Gap of a frustration-free condensate with 4 modes

N bosons with annihilators a, b, c, d have the Hamiltonian H/N, where H = B₁†B₁ + 2B₂†B₂ + B₃†B₃ + B₄†B₄ + B₅†B₅ + B₆†B₆ and
B₁ = 2ac − ad
B₂ = ac − 2b²
B₃ = ad − 4b²
B₄ = 2bc − bd
B₅ = 2c² − cd
B₆ = 2cd − d²
Bound the least nonzero level Δ as N → ∞.

All bounds are rounded outwards (lower ones down, upper ones up). The percentage width comes from the printed bounds.

H is a sum of positive terms hᵢⱼ, one for each pair of particles. On monomials in the creation operators it acts by differentiation, and is an integer matrix. It conserves n(b) + 2n(c) + 2n(d). Two particles: H = [[6,−2,−8], [−2,2,−8], [−4,−4,48]] on ac,ad,b²; H = [[4,−2], [−2,1]] on bc,bd; H = [[8,−2,0], [−4,5,−4], [0,−2,2]] on c²,cd,d²; and H = 0 on any other pair. So a pair term has norm at most 49.355.

Upper bounds. A condensate φ on which every B vanishes has zero energy. Move one boson to an eigenvector of the weighted sum of ∇B∇Bᵀ/|φ|². That state is an eigenstate of H/N up to an error of order 1/√N, so each nonzero eigenvalue x is at least Δ. A search for condensates with low x gave these examples. By amplitudes a:b:c:d,
1:0:0:0 has [[0,0,0,0], [0,0,0,0], [0,0,6,−2], [0,0,−2,2]], x²(x² − 8x + 8) = 0, so Δ ≤ 4 − 2√2 ≤ 1.17158.
0:0:1:2 has [[6,0,0,0], [0,0,0,0], [0,0,20,−10], [0,0,−10,5]]/5, x²(5x − 6)(x − 5) = 0, so Δ ≤ 6/5.
1:3:18:36 has [[1944,−1296,36,36], [−1296,864,−24,−24], [36,−24,6522,−3260], [36,−24,−3260,1631]]/1630, x²(1328450x² − 8933215x + 11449831) = 0, so Δ ≤ 1.724.
2:1:1:2 has [[3,−12,2,2], [−12,48,−8,−8], [2,−8,24,−10], [2,−8,−10,7]]/5, x²(25x² − 410x + 1513) = 0, so Δ ≤ (41 − 2√42)/5 ≤ 5.608.
1:1:2:4 has [[24,−48,4,4], [−48,96,−8,−8], [4,−8,90,−44], [4,−8,−44,23]]/22, x²(242x² − 2563x + 6767) = 0, so Δ ≤ (233 − 3√17)/44 ≤ 5.015.

Lower bounds. H² sums products of pair terms that coincide (≥ 0), share one particle (T) or are disjoint (R ≥ 0). If T + tR ≥ κH for n particles and some fixed t, averaging over the n-subsets of N particles gives T + tR(n − 3)/(N − 3) ≥ κH(N − 2)/(n − 2). For large N the left side is at most H², so Δ ≥ κ/(n − 2). For n = 3, κ is the least generalized eigenvalue away from the zero mode. On the classes of connected states on which H acts:
a²c,a²d,ab²: H = [[12,−4,−8], [−4,4,−8], [−8,−8,48]], T = [[80,−32,−32], [−32,16,0], [−32,0,64]], κ² − 8κ + 8 = 0, κ = 4 − 2√2
abc,abd,b³: H = [[10,−4,−24], [−4,3,−24], [−4,−4,144]], T = [[120,38,−2352], [38,76,−2280], [−392,−380,13824]], 7κ² − 712κ + 3838 = 0, κ = 5.711
ac²,acd,ad²,b²c,b²d: H = [[20,−4,0,−8,0], [−8,13,−8,−8,−8], [0,−4,6,0,−8], [−8,−4,0,56,−4], [0,−4,−8,−4,50]], T = [[280,−90,24,−160,64], [−180,144,−92,−72,8], [24,−46,40,64,−32], [−160,−36,64,840,−372], [64,4,−32,−372,234]], 483κ⁴ − 19213κ³ + 241988κ² − 993710κ + 841808 = 0, κ = 1.132
bc²,bcd,bd²: H = [[16,−4,0], [−8,10,−8], [0,−4,4]], T = [[176,−68,24], [−136,98,−64], [24,−32,26]], (κ − 5)(2κ − 25) = 0, κ = 5
c³,c²d,cd²,d³: H = [[24,−4,0,0], [−12,18,−8,0], [0,−8,12,−12], [0,0,−4,6]], T = [[408,−116,24,0], [−348,282,−160,72], [72,−160,162,−132], [0,24,−44,48]], (κ − 5)(2κ − 25)(κ − 20) = 0, κ = 5
So Δ ≥ 1.13.
For n = 4, t = 1, κ is the least generalized eigenvalue away from the zero mode. On the worst classes of connected states on which H acts:
a³c,a³d,a²b²: H = [[18,−6,−8], [−6,6,−8], [−12,−12,48]], T + R = [[240,−96,−64], [−96,48,0], [−96,0,128]], κ² − 16κ + 32 = 0, κ = 8 − 4√2
a²c²,a²cd,a²d²,ab²c,ab²d,b⁴: H = [[32,−6,0,−8,0,0], [−12,21,−12,−8,−8,0], [0,−6,10,0,−8,0], [−16,−8,0,62,−6,−48], [0,−8,−16,−6,52,−48], [0,0,0,−4,−4,288]], T + R = [[864,−260,64,−288,96,384], [−520,448,−280,−136,−24,768], [64,−140,128,96,−64,384], [−576,−136,192,1784,−424,−14016], [192,−24,−128,−424,706,−13728], [64,64,64,−1168,−1144,69120]], κ = 3.257
ac³,ac²d,acd²,ad³,b²c²,b²cd,b²d²: H = [[42,−6,0,0,−8,0,0], [−18,32,−12,0,−8,−8,0], [0,−12,22,−18,0,−8,−8], [0,0,−6,12,0,0,−8], [−12,−4,0,0,72,−6,0], [0,−8,−8,0,−12,63,−12], [0,0,−4,−12,0,−6,54]], T + R = [[1536,−376,64,0,−448,96,0], [−1128,1034,−536,192,−208,−200,192], [192,−536,586,−480,192,−152,48], [0,64,−160,192,0,96,−96], [−672,−104,96,0,2864,−732,64], [288,−200,−152,288,−1464,1782,−1272], [0,96,24,−144,64,−636,716]], κ = 2.300
bc³,bc²d,bcd²,bd³: H = [[36,−6,0,0], [−18,27,−12,0], [0,−12,18,−18], [0,0,−6,9]], T + R = [[1128,−316,64,0], [−948,782,−440,192], [192,−440,452,−372], [0,64,−124,138]], (κ − 10)(3κ − 70)(3κ − 110) = 0, κ = 10
c⁴,c³d,c²d²,cd³,d⁴: H = [[48,−6,0,0,0], [−24,39,−12,0,0], [0,−18,30,−18,0], [0,0,−12,21,−24], [0,0,0,−6,12]], T + R = [[2016,−444,64,0,0], [−1776,1542,−696,192,0], [384,−1044,1084,−756,384], [0,192,−504,642,−624], [0,0,64,−156,216]], (κ − 10)(3κ − 70)(3κ − 110)(κ − 50) = 0, κ = 10
So Δ ≥ 1.15.

Lower bounds on Δ as n grows. Knabe's version uses only the n-particle gap ε and the pair term's norm, and the other columns are κ/(n − 2):
n | largest matrix | gap ε of H ≥ | Knabe (ε − 49.355)/(n − 2) | t = 0 | t = 1 | t = 100 | seconds
3 | 5 | 10 | none | 1.131 | 1.131 | 1.131 | 0.08
4 | 7 | 15 | none | 1.147 | 1.150 | 1.155 | 0.07
5 | 9 | 20 | none | 1.156 | 1.160 | 1.1655 | 0.1
7 | 15 | 30 | none | 1.1670 | 1.17157 | 1.17157 | 0.1
10 | 26 | 45 | none | 1.17157 | 1.17157 | 1.17157 | 0.2
15 | 51 | 61.23 | 0.913 | 1.17157 | 1.17157 | 1.17157 | 0.4
25 | 126 | 74.04 | 1.07 | 1.17157 | 1.17157 | 1.17157 | 2

So 1.17157 ≤ Δ ≤ 1.17158, a width of under 0.001% of the upper bound. A worst state (uncertified) at n = 25, t = 100 has mean composition 94:5:<1:1%, against 100:0:0:0% for the best condensate above.